A lower bound worked in full for HBeAlH, (3e, 4o)

The model geometry is planar Cs, with these bond lengths in Å: Be–Al 2.33; Be–H1 1.33; Al–H2 1.51. Angles: Al–Be–H1 180°, H2–Al–Be 143°. H is the Coulomb Hamiltonian of 3 electrons in the 4 natural orbitals of a ²A′ CASSCF/cc-pVDZ solution, with 8 inner orbitals (7 a′, 1 a″) kept full.

Orbitals (Cs labels; main atomic weights; outer means beyond the valence shells):
1 (a′): σ(Al–H2); H2 1s 56%, Al 3p 29%
2 (a′): on Al; Al 3p 81%, Al 3s 12%
3 (a′): σ*(Al–H2); H2 1s 39%, Al 3p 33%
4 (a″): outer

With E_pq = Σ_σ a†_pσ a_qσ, and leaving out the constant energy of the nuclei and inner orbitals, H = Σ h_pq E_pq + ½ Σ (pq|rs)(E_pq E_rs − δ_qr E_ps). The integrals below, rounded to whole millihartrees (mEh), define this finite model, whose lower bounds say nothing about the continuum. Those not related to them by permutation symmetry are zero.
h₁₁ = −1273, h₂₂ = −740, h₃₃ = −606, h₄₄ = −492, h₁₂ = 13, h₁₃ = 119, h₂₃ = −52
(11|11) = 546, (22|22) = 311, (33|33) = 519, (44|44) = 511, (11|22) = 254, (11|33) = 510, (11|44) = 504, (22|33) = 255, (22|44) = 253, (33|44) = 463
(12|12) = 15, (13|13) = 128, (14|14) = 100, (23|23) = 16, (24|24) = 6, (34|34) = 36
(11|12) = −28, (11|13) = −131, (11|23) = 37, (12|13) = 22, (12|22) = 16, (12|23) = 5, (12|33) = −30, (12|44) = −22, (13|22) = 14, (13|23) = −21, (13|33) = −142, (13|44) = −95, (14|24) = −5, (14|34) = −6, (22|23) = 9, (23|33) = 33, (23|44) = 32, (24|34) = 6

Enclose its lowest doublet energy E by a trial state and a certificate short enough to check.

Energy bounds are rounded outwards (lower ones down, upper ones up), and floors on eigenvalues and the certificate's constant are rounded down. Gaps come from the printed energies.

The determinant Φ with occupations |2100⟩ has E₀ = 2h₁₁ + h₂₂ + (11|11) + 2(11|22) − (12|12) = −2247. These orthogonal functions have its spin:
E₃₁²Φ/2, with coupling to Φ (13|13) = 128, lies −2h₁₁ + 2h₃₃ − (11|11) + (33|33) − 2(11|22) + 2(22|33) + (12|12) − (23|23) = 1308 above it
E₄₁²Φ/2, with coupling to Φ (14|14) = 100, lies −2h₁₁ + 2h₄₄ − (11|11) + (44|44) − 2(11|22) + 2(22|44) + (12|12) − (24|24) = 1534 above it
E₂₁E₃₁Φ, with coupling to Φ (12|13) = 22
E₃₁E₃₂Φ, with coupling to Φ (13|23) = −21
On Φ and these, H − E₀ has the lower triangle [0; 128, 1308; 100, 36, 1534; 22, −10, 6, 966; −21, 26, 0, −5, 1173]. The coefficients 1, −0.1, −0.06, −0.02, 0.02 give E ≤ −2247 − 19.5556/1.0144 ≤ −2266.27. Full CI, which is numerically exact, gives E ≤ −2266.456, so the correlation energy E₀ − E is 19.456 mEh.

On 3 electrons, H is a sum over pairs of K = (h + h′)/2 + v, where h and h′ act on the pair's two electrons and v is their repulsion. A doublet has on average 1.5 singlet and 1.5 triplet pairs. Each costs at least K's lowest eigenvalue for its spin (the D condition). The normalized pair 11 has 2×(−1273)/2 + 546 = −727.0, and 12 has (−1273 − 740)/2 + 254 ± 15. Here are K's blocks, as rounded lower triangles, each with a floor on its eigenvalues that was proved by exact elimination.
Singlet 11, 12, 13, 22, 23, 33, 44: [−727.0; −30.4, −737.5; −101.1, 33.0, −301.5; 15.0, 31.8, 7.1, −429.0; 31.1, 78.5, −44.5, −24.0, −402.0; 128.0, −29.7, −116.7, 16.0, 9.9, −87.0; 100.0, −7.1, −8.5, 6.0, 8.5, 36.0, 19.0] ≥ −795.3
Singlet 14, 24, 34: [−278.5; −20.5, −357.0; −41.5, 12.0, −50.0] ≥ −362.1
Triplet 12, 13, 23: [−767.5; −11.0, −557.5; −68.5, −2.5, −434.0] ≥ −781.6
Triplet 14, 24, 34: [−478.5; −10.5, −369.0; −29.5, 0, −122.0] ≥ −481.9
So E ≥ −1.5×795.3 − 1.5×781.6 ≥ −2365.4, a gap of 509% of the correlation energy.

Holes give the Q condition. The full shell has the Fock elements F₁₁ = −1273 + 546 + 2×254 − 15 + 2×510 − 128 + 2×504 − 100 = 1566, F₂₂ = −740 + 311 + 2×254 − 15 + 2×255 − 16 + 2×253 − 6 = 1058, F₃₃ = −606 + 519 + 2×510 − 128 + 2×255 − 16 + 2×463 − 36 = 2189, F₄₄ = −492 + 511 + 2×504 − 100 + 2×253 − 6 + 2×463 − 36 = 2317, F₁₂ = −77, F₁₃ = −315 and F₂₃ = 100, and the energy tr(h + F) = 4019. Its 5 holes have −F for h and the same repulsion, and form 4 singlet and 6 triplet pairs.
Singlet 11, 12, 13, 22, 23, 33, 44: [−237.0; −12.4, −387.0; −73.9, 34.0, −300.8; 15.0, 49.9, 7.1, −218.0; 31.1, 97.8, −31.8, −22.6, −540.8; 128.0, −29.7, −89.4, 16.0, 11.3, −575.5; 100.0, −7.1, −8.5, 6.0, 8.5, 36.0, −647.5] ≥ −672.3
Singlet 14, 24, 34: [−366.8; −7.8, −584.8; −22.3, 13.0, −627.5] ≥ −632.6
Triplet 12, 13, 23: [−417.0; −10.0, −556.8; −87.8, 10.3, −572.8] ≥ −612.8
Triplet 14, 24, 34: [−566.8; 2.3, −596.8; −10.3, 1.0, −699.5] ≥ −700.4
So E ≥ 4019 − 4×672.3 − 6×700.4 = −2872.6, a gap of 3115%.

Subtracting squares first does better. Let γ_pq = ⟨E_pq⟩ and Γ_pq,rs = Σ_στ ⟨a†_pσ a†_qτ a_sτ a_rσ⟩ = Γ_qp,sr = Γ_rs,pq in a real state, so that ⟨H⟩ = Σ h_pq γ_pq + ½ Σ (pr|qs) Γ_pq,rs. ‖B‖² is ⟨B†B⟩ summed over any spin components, P†_pq = a†_p↑a†_q↓ + a†_q↑a†_p↓ (one term if p = q), and σ_pq = a†_p σ a_q with Pauli's matrices.
s₁ = ‖P†₁₁ − 0.32P†₁₂ + 0.11P†₃₃ + 0.07P†₄₄‖² = 1.2218 − 1.1024γ₁₁ − 0.1024γ₂₂ − 0.0121γ₃₃ − 0.0049γ₄₄ + 0.64γ₁₂ + 0.5Γ₁₁,₁₁ + 0.1024Γ₁₂,₁₂ + 0.1024Γ₁₂,₂₁ + 0.00605Γ₃₃,₃₃ + 0.00245Γ₄₄,₄₄ − 0.64Γ₁₁,₁₂ + 0.11Γ₁₁,₃₃ + 0.07Γ₁₁,₄₄ − 0.0704Γ₁₂,₃₃ − 0.0448Γ₁₂,₄₄ + 0.0077Γ₃₃,₄₄
s₂ = ‖σ₁₁ + 0.7σ₁₃ − 0.14σ₂₃ − 0.07σ₃₁‖² = 3.0147γ₁₁ + 1.5288γ₃₃ + 4.2γ₁₃ − 3Γ₁₁,₁₁ − 0.9898Γ₁₃,₁₃ − 0.4949Γ₁₃,₃₁ − 0.0392Γ₂₃,₂₃ − 0.0196Γ₂₃,₃₂ − 3.78Γ₁₁,₁₃ + 0.294Γ₁₁,₃₃ + 0.28Γ₁₂,₁₃ + 0.56Γ₁₂,₃₁ − 0.0588Γ₁₂,₃₃ + 0.392Γ₁₃,₂₃ + 0.196Γ₁₃,₃₂
s₃ = ‖P†₁₁ + 0.1P†₃₃ + 0.06P†₄₄ + 0.04P†₂₃‖² = 1.0168 − γ₁₁ − 0.0016γ₂₂ − 0.0116γ₃₃ − 0.0036γ₄₄ − 0.008γ₂₃ + 0.5Γ₁₁,₁₁ + 0.0016Γ₂₃,₂₃ + 0.0016Γ₂₃,₃₂ + 0.005Γ₃₃,₃₃ + 0.0018Γ₄₄,₄₄ + 0.08Γ₁₁,₂₃ + 0.1Γ₁₁,₃₃ + 0.06Γ₁₁,₄₄ + 0.008Γ₂₃,₃₃ + 0.0048Γ₂₃,₄₄ + 0.006Γ₃₃,₄₄
s₄ = ‖σ₄₄‖² = 3γ₄₄ − 3Γ₄₄,₄₄
s₅ = ‖P†₂₂ + 0.42P†₁₁‖² = 1.1764 − 0.1764γ₁₁ − γ₂₂ + 0.0882Γ₁₁,₁₁ + 0.5Γ₂₂,₂₂ + 0.42Γ₁₁,₂₂
s₆ = ‖σ₁₃ − 0.09σ₃₁ − 0.06σ₂₂ + 0.05σ₃₂‖² = 0.0243γ₁₁ + 0.0183γ₂₂ + 3γ₃₃ − 0.027γ₁₂ − 2.0162Γ₁₃,₁₃ − 1.0081Γ₁₃,₃₁ − 0.0108Γ₂₂,₂₂ − 0.005Γ₂₃,₂₃ − 0.0025Γ₂₃,₃₂ + 0.54Γ₁₁,₃₃ + 0.2184Γ₁₂,₂₃ + 0.1092Γ₁₂,₃₂ − 0.3Γ₁₂,₃₃ + 0.018Γ₁₃,₂₃ + 0.009Γ₁₃,₃₂ + 0.018Γ₂₂,₂₃

In ⟨H⟩ − 127s₁ − 67.4s₂ − 501.2s₃ − 103.7s₄ − 32.9s₅ − 40s₆, these coefficients change:
constant: −1.2218×127 − 1.0168×501.2 − 1.1764×32.9 ≥ −703.5
γ₁₁: −1273 + 1.1024×127 − 3.0147×67.4 + 501.2 + 0.1764×32.9 − 0.0243×40 ≈ −830.15
γ₂₂: −740 + 0.1024×127 + 0.0016×501.2 + 32.9 − 0.0183×40 ≈ −694.03
γ₃₃: −606 + 0.0121×127 − 1.5288×67.4 + 0.0116×501.2 − 3×40 ≈ −821.69
γ₄₄: −492 + 0.0049×127 + 0.0036×501.2 − 3×103.7 ≈ −800.67
γ₁₂: 26 − 0.64×127 + 0.027×40 = −54.2
γ₁₃: 238 − 4.2×67.4 = −45.08
γ₂₃: −104 + 0.008×501.2 ≈ −99.99
Γ₁₁,₁₁: 273 − 0.5×127 + 3×67.4 − 0.5×501.2 − 0.0882×32.9 ≈ 158.2
Γ₁₂,₁₂: 254 − 0.1024×127 ≈ 241
Γ₁₂,₂₁: 15 − 0.1024×127 ≈ 2
Γ₁₃,₁₃: 510 + 0.9898×67.4 + 2.0162×40 ≈ 657.36
Γ₁₃,₃₁: 128 + 0.4949×67.4 + 1.0081×40 ≈ 201.68
Γ₂₂,₂₂: 155.5 − 0.5×32.9 + 0.0108×40 ≈ 139.48
Γ₂₃,₂₃: 255 + 0.0392×67.4 − 0.0016×501.2 + 0.005×40 ≈ 257.04
Γ₂₃,₃₂: 16 + 0.0196×67.4 − 0.0016×501.2 + 0.0025×40 ≈ 16.62
Γ₃₃,₃₃: 259.5 − 0.00605×127 − 0.005×501.2 ≈ 256.23
Γ₄₄,₄₄: 255.5 − 0.00245×127 − 0.0018×501.2 + 3×103.7 ≈ 565.39
Γ₁₁,₁₂: −56 + 0.64×127 = 25.28
Γ₁₁,₁₃: −262 + 3.78×67.4 ≈ −7.23
Γ₁₁,₂₂: 15 − 0.42×32.9 ≈ 1.18
Γ₁₁,₂₃: 44 − 0.08×501.2 ≈ 3.9
Γ₁₁,₃₃: 128 − 0.11×127 − 0.294×67.4 − 0.1×501.2 − 0.54×40 ≈ 22.49
Γ₁₁,₄₄: 100 − 0.07×127 − 0.06×501.2 ≈ 61.04
Γ₁₂,₁₃: 74 − 0.28×67.4 ≈ 55.13
Γ₁₂,₂₃: 10 − 0.2184×40 ≈ 1.26
Γ₁₂,₃₁: 44 − 0.56×67.4 ≈ 6.26
Γ₁₂,₃₂: 28 − 0.1092×40 ≈ 23.63
Γ₁₂,₃₃: −42 + 0.0704×127 + 0.0588×67.4 + 0.3×40 ≈ −17.1
Γ₁₂,₄₄: −10 + 0.0448×127 ≈ −4.31
Γ₁₃,₂₃: −60 − 0.392×67.4 − 0.018×40 ≈ −87.14
Γ₁₃,₃₂: −42 − 0.196×67.4 − 0.009×40 ≈ −55.57
Γ₂₂,₂₃: 18 − 0.018×40 = 17.28
Γ₂₃,₃₃: 66 − 0.008×501.2 ≈ 61.99
Γ₂₃,₄₄: 12 − 0.0048×501.2 ≈ 9.59
Γ₃₃,₄₄: 36 − 0.0077×127 − 0.006×501.2 ≈ 32.01
Sharing each, unrounded, among its equal moments gives new integrals, and a new K.
Singlet 11, 12, 13, 22, 23, 33, 44: [−513.76; −1.29, −519.10; −21.05, 5.69, 33.12; 1.18, 3.46, 7.07, −415.06; 2.76, 1.18, −84.91, −23.13, −484.20; 22.49, −12.09, −216.76, 16.00, 8.48, −309.24; 61.04, −3.05, −8.49, 6.00, 6.78, 32.01, 330.10] ≥ −520.27
Singlet 14, 24, 34: [−211.41; −40.55, −488.35; −112.27, 13.00, −312.18] ≥ −494.24
Triplet 12, 13, 23: [−523.09; −0.56, −370.24; 0.09, −29.34, −517.44] ≥ −523.11
Triplet 14, 24, 34: [−411.41; −30.55, −500.35; −100.27, 1.00, −384.18] ≥ −523.04
So E ≥ −703.5 − 1.5×520.27 − 1.5×523.11 = −2268.57, a gap of 11%, and with the short trial state −2268.57 ≤ E ≤ −2266.27.

What each square buys, with the weights optimized afresh each time:
square | E ≥ with those up to it | E ≥ with all but it
s₁ | −2350.4 | −2307.5
s₂ | −2318.2 | −2344.9
s₃ | −2272.9 | −2303.1
s₄ | −2270.9 | −2270.7
s₅ | −2269.9 | −2270.2
s₆ | −2268.5 | −2269.9

A semidefinite program over all squares of aa, a†a† and a†a (DQG) certifies −2266.856 (a gap of 2.1%, in 0.02 s). Adding T1 and T2′, the sums of two squares of cubic operators whose three-electron terms cancel, gives −2266.457 (exact but for rounding).